Sharing out the kinetic energy in LiHeH₂⁶⁺ as a piece of the body-centred cubic lattice

Nuclei 1–4, of charges 1, 3, 2, 1, are fixed at (0,0,1), (1,1,0), (2,2,1) and (3,3,2), in units of 0.8/√3. An electron in ℝ³, at distances r₁, …, r₄ from them, has H = −½Δ − 1/r₁ − 3/r₂ − 2/r₃ − 1/r₄ in atomic units. How well do fragments of fewer than 4 nuclei bound its ground energy E from below?

Bounds are rounded outwards (lower ones down, upper ones up). Gaps, and the percentages of them closed, come from the printed bounds.

The point group is Cs, and no two sites are equivalent. The distances are
site | to 1 | to 2 | to 3 | to 4
1 | 0 | 0.8 | 1.31 | 2.01
2 | 0.8 | 0 | 0.8 | 1.6
3 | 1.31 | 0.8 | 0 | 0.8
4 | 2.01 | 1.6 | 0.8 | 0

If H is an average of Hamiltonians with charges on fewer sites, E is at least the average of their ground energies, since H's ground state is a trial state for each of these fragments. Single atoms do best with charge 7 each and the weights 1/7, 3/7, 2/7 and 1/7, which gives E ≥ −24.5. For more sites, a search with linear programs picks weights, and charges in steps of 0.5. Pairs are certified in spheroidal coordinates, larger fragments by Birman–Schwinger.

With nearest-neighbour pairs:
−½Δ − 3/r₁ − 4/r₂ (sites 0.8 apart) ≥ −12.09, weight 1/3
−½Δ − 4/r₂ − 3/r₃ (sites 0.8 apart) ≥ −12.09, weight 5/12
−½Δ − 3/r₃ − 4/r₄ (sites 0.8 apart) ≥ −12.09, weight 1/4
The charges add up: (1/3)(3) = 1 on {1}; (1/3)(4) + (5/12)(4) = 3 on {2}; (5/12)(3) + (1/4)(3) = 2 on {3}; (1/4)(4) = 1 on {4}. So E ≥ −(1/3)(12.09) − (5/12)(12.09) − (1/4)(12.09) ≥ −12.09.

With all pairs:
−½Δ − 3.5/r₁ − 3.5/r₂ (sites 0.8 apart) ≥ −11.54, weight 6/49
−½Δ − 4/r₁ − 4/r₃ (sites 1.31 apart) ≥ −11.40, weight 1/7
−½Δ − 3.5/r₂ − 3/r₃ (sites 0.8 apart) ≥ −10.44, weight 2/7
−½Δ − 3.5/r₂ − 3.5/r₃ ≥ −11.54, weight 8/49
−½Δ − 3.5/r₂ − 3.5/r₄ (sites 1.6 apart) ≥ −8.51, weight 2/7
The charges add up: (6/49)(3.5) + (1/7)(4) = 1 on {1}; (6/49)(3.5) + (2/7)(3.5) + (8/49)(3.5) + (2/7)(3.5) = 3 on {2}; (1/7)(4) + (2/7)(3) + (8/49)(3.5) = 2 on {3}; (2/7)(3.5) = 1 on {4}. So E ≥ −(6/49)(11.54) − (1/7)(11.40) − (2/7)(10.44) − (8/49)(11.54) − (2/7)(8.51) ≥ −10.34.

With triples:
−½Δ − 2/r₁ − 3/r₂ − 2.5/r₃ (sites 0.8, 1.31, 0.8 apart) ≥ −10.43, weight 1/2
−½Δ − 3/r₂ − 1.5/r₃ − 2/r₄ (sites 0.8, 1.6, 0.8 apart) ≥ −7.92, weight 1/2
The charges add up: (1/2)(2) = 1 on {1}; (1/2)(3) + (1/2)(3) = 3 on {2}; (1/2)(2.5) + (1/2)(1.5) = 2 on {3}; (1/2)(2) = 1 on {4}. So E ≥ −(1/2)(10.43) − (1/2)(7.92) ≥ −9.18.

All 4 nuclei together, with 11 Sturmian shells each, give −9.114 ≤ E ≤ −9.073 in 1.9 s. Gaps are measured from −9.073.
fragments | site sets tried | lower | gap/(−E) | previous gap closed | added time
atoms | 4 | −24.5 | 170% | – | –
nearest-neighbour pairs | 3 | −12.09 | 33% | 80% | 0.1 s
all pairs | 6 | −10.34 | 14% | 58% | 0.1 s
triples | 4 | −9.18 | 1.2% | 92% | 4.6 s
About 11% of the last gap is slack in the fragments' own floors, judging by uncertified energies.

By weight, the chosen pairs are 1.10 apart, against 1.22 over all 6 pairs. Searching again without one pair takes −10.34 to −13.90 for {2,3}, −11.19 for {2,4}, −10.80 for {1,2} and −10.60 for {1,3}. The pair bound lets each fragment choose its own state, with these uncertified moments:
state | ⟨−½Δ⟩ | ⟨1/r⟩ at 1 | ⟨1/r⟩ at 2 | ⟨1/r⟩ at 3 | ⟨1/r⟩ at 4
{1,2}, charges 3.5, 3.5 | 6.01 | 2.51 | 2.51 | – | –
{1,3}, charges 4, 4 | 7.12 | 2.31 | – | 2.31 | –
{2,3}, charges 3.5, 3 | 5.75 | – | 2.96 | 1.94 | –
{2,3}, charges 3.5, 3.5 | 6.01 | – | 2.51 | 2.51 | –
{2,4}, charges 3.5, 3.5 | 5.53 | – | 2.01 | – | 2.01
all 4 | 4.5 | 1.19 | 2.84 | 1.60 | 0.728
On average they pay 5.96 of kinetic energy for 16.3 of attraction, where the real state pays 4.5 for 13.6.

The nuclei repel by at least 17.65, so the −12.09 from nearest-neighbour pairs, unlike the atoms' bound, puts this geometry above −4.5, the energy of Li²⁺ and 3 distant bare nuclei.